Beyond T2 with three-electron density matrices: cyanogen bromide (BrCN) with Br–C–N at 90°, (6e, 5o)

The model geometry is linear, with these bond lengths in Å: C–Br 1.78; C–N 1.16. From there the angle Br–C–N is set to 90°. H is the Coulomb Hamiltonian of 6 electrons in the 5 natural orbitals of a ¹A′ CASSCF/cc-pVDZ solution, with 21 inner orbitals (16 a′, 5 a″) kept full. This finite model is defined by its integrals in double precision, and its lower bounds say nothing about the continuum.

Orbitals (Cs labels; main atomic weights):
1 (a′): nonbonding; N 2s 54%, N 2p 25%
2 (a″): π(C–N); N 2p 59%, C 2p 39%
3 (a′): in-plane π(C–N); C 2p 44%, N 2p 30%
4 (a′): in-plane π*(C–N); N 2p 61%, C 2p 24%
5 (a″): π*(C–N); C 2p 58%, N 2p 40%

The determinant Φ with occupations |22200⟩ lies at −2664.5566 hartree. E is H's lowest singlet eigenvalue, in millihartree (mEh) from there, and −E will be called the correlation energy. How much of the gap that the two-electron conditions leave do the four three-electron conditions close, and which of them matter?

Energy bounds are rounded outwards (lower ones down, upper ones up). The gaps and percentages that follow come from the printed numbers, and are rounded up where marked ≤.

⟨H⟩ is linear in the one- and two-electron density matrices (the moments), so its minimum under conditions that every state obeys is a lower bound, here certified in interval arithmetic. The minimizing moments are called the optimum. With annihilators a, occupations n = a†a and their total N, ⟨B†B⟩ ≥ 0 for any linear combination B of monomials aa (D), a†a† (Q) or a†a (G). For aaa (T1) or a†aa (T2), the three-electron terms cancel in ⟨B†B + BB†⟩ ≥ 0. The moments are spin-invariant, and obey the sum rules ⟨X(N − 6)⟩ = ⟨XS_z⟩ = 0 for X = 1 or a†a.

Full CI (28 ¹A′ functions) gives a state Ψ with the leading weights |22200⟩ 0.927, |21111⟩ 0.025, |22020⟩ 0.022, |20202⟩ 0.016, |02220⟩ 0.0034, |20022⟩ 0.0018. Ψ proves E ≤ −87.7614 and is numerically exact, so a lower bound's gap to that is its own slack. With two-electron moments alone:
conditions | E ≥ | gap | gap over −E | seconds
DQG | −92.66 | 4.8986 | 5.6% | 0.04
DQG+T1 | −90.17 | 2.4086 | 2.7% | 0.06
DQG+T1+T2 | −88.338 | 0.5766 | 0.66% | 0.2

T1 and T2 each ask only that a sum of two squares be positive. With three-electron moments as further unknowns, each square can be held positive alone: ⟨B†B⟩ ≥ 0 for B of type aaa (D3) and a†a†a† (Q3), which add up to T1, and a†aa (E3) and a†a†a (F3), which add up to T2. The sum rules, now also with X = a†a†aa, tie the 20 electron triples to the 15 pairs. The unknowns grow from 106 to 557, and the new conditions are matrices of these sizes, by spatial symmetry.
operators | a′ | a″
D3, Q3, spin 1/2 | 20 | 20
D3, Q3, spin 3/2 | 4 | 6
E3, F3, spin 1/2 | 63 | 62
E3, F3, spin 3/2 | 24 | 26

Each line below adds some of them to DQG+T1+T2. An eigenvalue is the least value of a condition's mean square over B with coefficients of norm 1, and the last column has those below −10⁻⁵ of the conditions left out, at the optimum found. That optimum is uncertified. Its three-electron moments do not enter ⟨H⟩ and need not be unique, so one violated inequality can sometimes be mended at no cost, even where the whole condition cannot.
added | E ≥ | gap over −E | share of the DQG+T1+T2 gap closed | seconds | eigenvalues
D3 and Q3 | −88.285 | 0.60% | 9.2% | 0.4 | E3 −0.0029, F3 −0.0032
E3 | −87.7726 | 0.013% | 98% | 0.6 | Q3 −0.00012, F3 −0.00021
F3 | −87.7615 | ≤ 0.00012% | 99.98% | 0.5 | –
E3 and F3 | −87.7615 | ≤ 0.00012% | 99.98% | 0.6 | –
all four | −87.7615 | ≤ 0.00012% | 99.98% | 0.6 | –

With D3 and Q3, the optimum violates F3, for example on orbitals 2 [π(C–N)], 3 [in-plane π(C–N)], 4 [in-plane π*(C–N)] and 5 [π*(C–N)]. Take B₁ = a†₄↑a†₅↓a₂↓, B₂ = a†₄↑a†₅↑a₂↑ and B₃ = a†₃↓a†₄↑a₄↓.
rounded mean of | Ψ | optimum
B₁†B₁ = n₂↓(1−n₄↑)(1−n₅↓) = n₂↓ − n₂↓n₄↑ − n₂↓n₅↓ + n₂↓n₄↑n₅↓ | 0.93558 | 0.93465
B₂†B₂ = n₂↑(1−n₄↑)(1−n₅↑) | 0.93019 | 0.92914
B₃†B₃ = (1−n₃↓)(1−n₄↑)n₄↓ | 0.01120 | 0.01148
B₁†B₂ = −(1−n₄↑)a†₂↓a†₅↑a₅↓a₂↑ | 0.00496 | 0.00469
B₁†B₃ = (1−n₄↑)a†₂↓a†₃↓a₅↓a₄↓ | −0.05126 | −0.05337
B₂†B₃ = (1−n₄↑)a†₂↑a†₃↓a₅↑a₄↓ | −0.08771 | −0.08942
For B = 2B₁ + 3B₂ + 32B₃, the last column gives ⟨B†B⟩ = 4×0.93465 + 9×0.92914 + 1024×0.01148 + 12×0.00469 − 128×0.05337 − 192×0.08942 = −0.08734, against 0.24075 in Ψ. T2 lets this pass, because the optimum's ⟨BB†⟩ is about 11, which makes up for it. Imposing this 3×3 block alone gives E ≥ −88.281, closing 0.8% of the gap of that rung.

With E3, the optimum violates F3, for example on orbitals 1 [nonbonding], 2 [π(C–N)], 3 [in-plane π(C–N)], 4 [in-plane π*(C–N)] and 5 [π*(C–N)]. Take B₁ = a†₁↑a†₅↑a₂↓, B₂ = a†₂↑a†₅↑a₁↓ and B₃ = a†₁↑a†₄↑a₃↓.
rounded mean of | Ψ | optimum
B₁†B₁ = (1−n₁↑)n₂↓(1−n₅↑) = n₂↓ − n₁↑n₂↓ − n₂↓n₅↑ + n₁↑n₂↓n₅↑ | 0.003407 | 0.003406
B₂†B₂ = n₁↓(1−n₂↑)(1−n₅↑) | 0.001916 | 0.001917
B₃†B₃ = (1−n₁↑)n₃↓(1−n₄↑) | 0.000926 | 0.000934
B₁†B₂ = −(1−n₅↑)a†₂↑a†₂↓a₁↓a₁↑ | −0.001283 | −0.001281
B₁†B₃ = −(1−n₁↑)a†₂↓a†₄↑a₅↑a₃↓ | −0.000006 | −0.000006
B₂†B₃ = a†₁↓a₅↑a₂↑a†₁↑a†₄↑a₃↓ = a†₁↑a†₁↓a†₄↑a₅↑a₃↓a₂↑ | −0.001145 | −0.001176
For B = B₁ + 3B₂ + 4B₃, the last column gives ⟨B†B⟩ = 0.003406 + 9×0.001917 + 16×0.000934 − 6×0.001281 − 8×0.000006 − 24×0.001176 = −0.000355, against 0.000241 in Ψ. T2 lets this pass, because the optimum's ⟨BB†⟩ is about 0.36, which makes up for it. Imposing this 3×3 block alone gives E ≥ −87.7724, closing 1.8% of the gap of that rung.

The optima can be compared with Ψ. In this selection, n with no arrow counts both spins, and S is an orbital's spin.
rounded mean of | Ψ | all four | DQG+T1+T2 | DQG
n₁ | 1.990 | 1.990 | 1.990 | 1.988
n₂ | 1.936 | 1.936 | 1.935 | 1.928
n₃ | 1.923 | 1.923 | 1.922 | 1.915
n₄ | 0.082 | 0.082 | 0.083 | 0.092
n₅ | 0.068 | 0.068 | 0.070 | 0.078
a†₄↑a†₄↓a₃↓a₃↑ | −0.147 | −0.147 | −0.147 | −0.153
a†₅↑a†₅↓a₂↓a₂↑ | −0.129 | −0.129 | −0.131 | −0.137
a†₄↑a†₄↓a₁↓a₁↑ | −0.058 | −0.058 | −0.058 | −0.065
S₂·S₅ | −0.016 | −0.016 | −0.015 | −0.015
S₃·S₄ | −0.015 | −0.015 | −0.015 | −0.013

So −87.7615 ≤ E ≤ −87.7614. The three-electron conditions close the gap to 0.0001 mEh, for 3.0 times the run time.